The vertical singlet–triplet gap of acenaphthene, by partitioning

Acenaphthene, C₁₂H₁₀, has the SMILES c1cc2CCc3cccc(c1)c23, whose order numbers its heavy atoms. Its heavy atoms are held planar, with these (x, y, z) in Å and their images under x → −x and y → −y: C1 (0, 2.43, −1.32), C2 (0, 2.40, 0.10), C3 (0, 1.18, 0.74), C4 (0, 0.78, 2.21), C9 (0, −1.28, −2.09), C10 (0, 0, −1.46), C12 (0, 0, −0.05), H on C4 (0.88, 1.18, 2.73). The other hydrogens lie on the outer bisectors, with C–H = 1.09 Å. π means odd in x. Ĥ is the Coulomb Hamiltonian of 8 of its 14 valence π electrons (74 electrons in all are frozen) in 8 orbitals: π₄² π₅² π₆² π₇² of Hartree–Fock (RHF) in 6-31G, and the lowest 4 of the 7 virtual π combinations closest to the STO-3G space. Its rounded integrals define a finite-basis problem, not the continuum one. Energies are in mEh, with totals counted from E(RHF) = −460.092 Eh. The Fock levels are π₄ −432 (18% each on C1 and C8), π₅ −370, π₆ −315 (22% on C12), π₇ −272 (18% each on C11 and C9), π₈ 175 (18% each on C3 and C6), π₉ 218 (22% on C10), π₁₀ 287 and π₁₁ 374. Percentages are uncertified weights of orbitals on atoms and, below, of vectors in excitations i → a of the RHF determinant (only the largest are listed). The active orbitals are then relaxed to minimize the mean energy of the two states below (CASSCF), and keep their names.

Bound G = E(triplet) − E(singlet) between the lowest states of each spin in these orbitals (labels in C₂v), from growing sets of perturbatively selected configurations. Bounds are rounded outwards. Widths are taken from the printed bounds; other table entries, intermediate steps and diagnostics use unrounded values.

As an exception, the bounds on G come from the printed bounds on the two energies. The Ritz bound U is rounded up.

Each set starts from the heaviest configuration in its spin's lowest state, as found by an untimed diagonalization. The kept configurations give a Ritz bound U, with residual r. Replacing Ĥ's block among the others by anything smaller gives a lower bound, as a small Schur complement. Two choices are a flat floor q, and a scaled diagonal U + κ(D − U), with D each configuration's mean energy. The best q and κ are found from that whole block, and proved by Cholesky factorizations. For small r, the scaled bound is usually about U − e₂/κ, where e₂ = Σr²/(D − U) is the second-order correction.

The singlet (900 ¹A₁ states) starts from RHF's occupations. Its largest second-order terms are 12.1 (π₆ π₇ → π₈ π₉), 8.21 (π₅ π₇ → π₈ π₁₀) and 6.10 (π₅ π₆ → π₉ π₁₀). With a residual norm of 226.41 and q = 159, the flat bound is 80.13 − √(78.87² + 226.41²) ≈ −159.7.
kept | ms | U | ‖r‖ | q | flat bound | e₂ | κ | scaled bound | state that limits κ
1 | 270 | 1.3 | 226 | 159 | −159.7 | 77.1 | 0.32 | −141.3 | 30% π₇² → π₈²
6 | 250 | −24.3 | 204 | 162 | −160.9 | 52.9 | 0.42 | −124.0 | 22% π₅ → π₉
21 | 270 | −58.4 | 139 | 163 | −136.1 | 19.5 | 0.48 | −98.5 | 8.5% π₇² → π₉ π₁₀
67 | 280 | −74.8 | 75.8 | 240 | −97.4 | 4.39 | 0.49 | −84.8 | 9.5% π₇² → π₉ π₁₀
176 | 300 | −78.6 | 42.6 | 321 | −84.2 | 1.28 | 0.57 | −81.1 | 15% π₇² → π₉ π₁₀
405 | 640 | −79.89 | 15.4 | 576 | −80.30 | 0.143 | 0.64 | −80.14 | 9.2% π₄ π₇² → π₈ π₉ π₁₀
With 176 kept, the scaled bound is 1.0 under the uncertified −80.051, and the flat one 4.1. Plain U − e₂ is no bound: with 1 kept it gives −75.8, above that −80.051.

The triplet (1168 ³A₁ states) starts from π₇ → π₈. Left outside is a state that is 79% π₆ → π₉, too low for a useful κ. With a residual norm of 227.46 and q = 119, the flat bound is 134.30 − √(15.30² + 227.46²) ≈ −93.7.
kept | ms | U | ‖r‖ | q | flat bound | e₂ | κ | scaled bound | state that limits κ
1 | 310 | 149.6 | 227 | 119 | −93.7 | – | – | – | 79% π₆ → π₉
7 | 570 | 109.8 | 203 | 155 | −73.4 | 58.7 | 0.15 | −47.4 | 29% π₄ → π₈
28 | 580 | 82.9 | 167 | 155 | −68.1 | 34.6 | 0.22 | −25.3 | 28% π₄ → π₈
80 | 580 | 55.0 | 101 | 156 | −32.1 | 10.1 | 0.27 | 15.8 | 28% π₄ → π₈
225 | 660 | 45.9 | 56.6 | 457 | 36.8 | 2.59 | 0.52 | 40.3 | 19% π₅ π₆ → π₉ π₁₀
528 | 1200 | 43.35 | 25.8 | 577 | 41.94 | 0.463 | 0.62 | 42.53 | 5.2% π₄ π₅ π₆ π₇ → π₈² π₉²
With 225 kept, the scaled bound is 2.5 under the uncertified 42.829, and the flat one 6.0. Plain U − e₂ is no bound: with 7 kept it gives 51.1, above that 42.829. Ignoring the signs outside the kept 225, as Gershgorin's discs do, would cut κ from 0.52 to −0.74.

Factorizations show that no other symmetry of either spin in this space falls below its bound. Row by row, with the better lower bound, G lies in [−95.0, 290.9], [−23.1, 233.8], [33.1, 181.4], [90.6, 139.8], [118.9, 127.0] and [122.42, 123.49]. The last is [3.331, 3.361] eV, with a width of 0.87% of the uncertified |G| = 122.9 mEh. In this space the singlet is lower, as row 3 is the first to show.